Ground state of 12 particles with the inverse-cube repulsion 1/r³ on a prolate spheroid

12 identical classical particles lie on the spheroid ρ² + (z/1.5)² = 1 (ρ is the distance from the z axis). Each of the 66 pairs adds v = 1/r³, with r the straight-line distance. Enclose the lowest energy E₀ over all configurations.

Bounds are rounded outwards (lower ones down, upper ones up). Gaps come from the printed bounds.

The tangent in r² at r = 2.22 gives v ≥ 0.22849 − 0.027819r² (rounded outwards). All points lie in a ball of squared radius 2.25, so Σ_pairs r² ≤ 324, and E₀ ≥ 6.0. A regular 12-gon at ρ = 1 has the distances 0.518, 1, 1.414, 1.732, 1.932, 2. Unrounded, they give v = 7.21, 1.00, 0.354, 0.192, 0.139, 0.125, so E₀ ≤ 107.5.

The best of 600 numerical descents (point group C2), with its particles grouped by place on the meridian, and with distances and energies from the unrounded positions:
particles | ρ | z | azimuths φ (°) | nearest r | Σv within
1 | 0.335 | 1.413 | 130 | 1.056 | 0
2 | 0.73 to 0.79 | 0.93 to 1.02 | 0 257 | 1.06 to 1.13 | 0.59
2 | 0.94 to 0.96 | 0.42 to 0.52 | 94 180 | 1.15 to 1.22 | 0.46
2 | 0.999 | −0.06 to 0.06 | 24 306 | 1.163 | 0.50
2 | 0.94 to 0.96 | −0.52 to −0.42 | 150 236 | 1.15 to 1.22 | 0.46
2 | 0.73 to 0.79 | −1.02 to −0.93 | 73 330 | 1.06 to 1.13 | 0.59
1 | 0.335 | −1.413 | 200 | 1.056 | 0
Pairs between rows add 18.78. The total, verified and rounded up, gives E₀ ≤ 21.38.

Let K(x, x′) = Σ_m K_m(s, s′) cos m(φ − φ′), s being the place on the meridian. If each K_m is a positive semidefinite form in a few functions of s, then Σ_ij K, with i = j included, is a sum of squares. Subtracting it and sharing the one-body terms among the pairs gives E₀ ≥ 66 min [v − 2K(x, x′) + W(x) + W(x′)] with W = −K(x, x)/11. With functions adapted to the trial configuration above, a semidefinite program picks K at sampled positions, and the minimum is then bounded rigorously on small cells that cover all positions. Its dual, the relaxed optimum, is a pair distribution that no configuration need have. The table gives its (uncertified) particle count and mean z in zones cut midway between the rows above. Gaps are relative to 12a|v′(a)| = 24.3, with a = 1.14 the median nearest distance.
functions for m = 0, 1, … | relaxed optimum | lower bound | gap | seconds
4 2 | 1.76 at 1.47, 0.03 at 1.06, 4.08 at 0.46, 0.28 at ≈0, 4.07 at −0.46, 0.03 at −1.05, 1.75 at −1.47 | 14.56 | 28% | 5.9
5 3 2 | 1.44 at 1.35, 1.22 at 0.97, 2.57 at 0.43, 1.55 at −0.01, 2.59 at −0.44, 1.17 at −0.96, 1.46 at −1.35 | 19.03 | 9.7% | 5.9
7 5 4 2 1 | 0.82 at 1.48, 2.21 at 0.93, 2.21 at 0.47, 1.46 at ≈0, 2.29 at −0.46, 2.2 at −0.94, 0.81 at −1.48 | 21.05 | 1.4% | 6.2
10 8 6 5 4 2 1 | 1.09 at 1.41, 1.42 at 0.98, 2.51 at 0.55, 1.83 at 0.01, 2.65 at −0.54, 1.4 at −0.98, 1.1 at −1.4 | 21.17 | 0.86% | 7.8
13 11 10 8 7 6 4 3 2 | 1.05 at 1.39, 1.75 at 0.95, 2.24 at 0.51, 1.86 at 0.01, 2.32 at −0.51, 1.74 at −0.96, 1.04 at −1.4 | 21.21 | 0.70% | 12

Of the best kernel's gap of 0.17 (with shares from unrounded values), 33% is the trial's Σ_ij K, led by m = 2 (10%), m = 1 (9%) and m = 3 (6%). Passing from sampled positions to whole cells loses 10%, and the rest is pairs above the minimum.

The number n of particles with |z| < 1.5 cos(3π/16) ≈ 1.247 is 10 in the trial and 9.91 in the best kernel's relaxed optimum. Once n is fixed, pairs with two, one or no particles there can have separate minima. For n = 10 a new kernel gives 45 × 0.32146 + 20 × 0.32145 + 1 × 0.3215 ≥ 21.21. One more kernel is made for n = 0 to 9 together and one for n = 11 to 12 together (38 s in all), and each n takes the best bound from any kernel, the earlier ones included:
n | E, at least
0 | 21.39
1 | 21.36
2 | 21.33
3 | 21.31
4 | 21.29
5 | 21.27
6 | 21.25
7 | 21.24
8 | 21.23
9 to 11 | 21.21
12 | 21.22
Bounds above 21.38 rule out all but n = 1 to 12 for a ground state. In all, 21.21 ≤ E₀ ≤ 21.38, a gap of 0.70% against the tangent's 63%.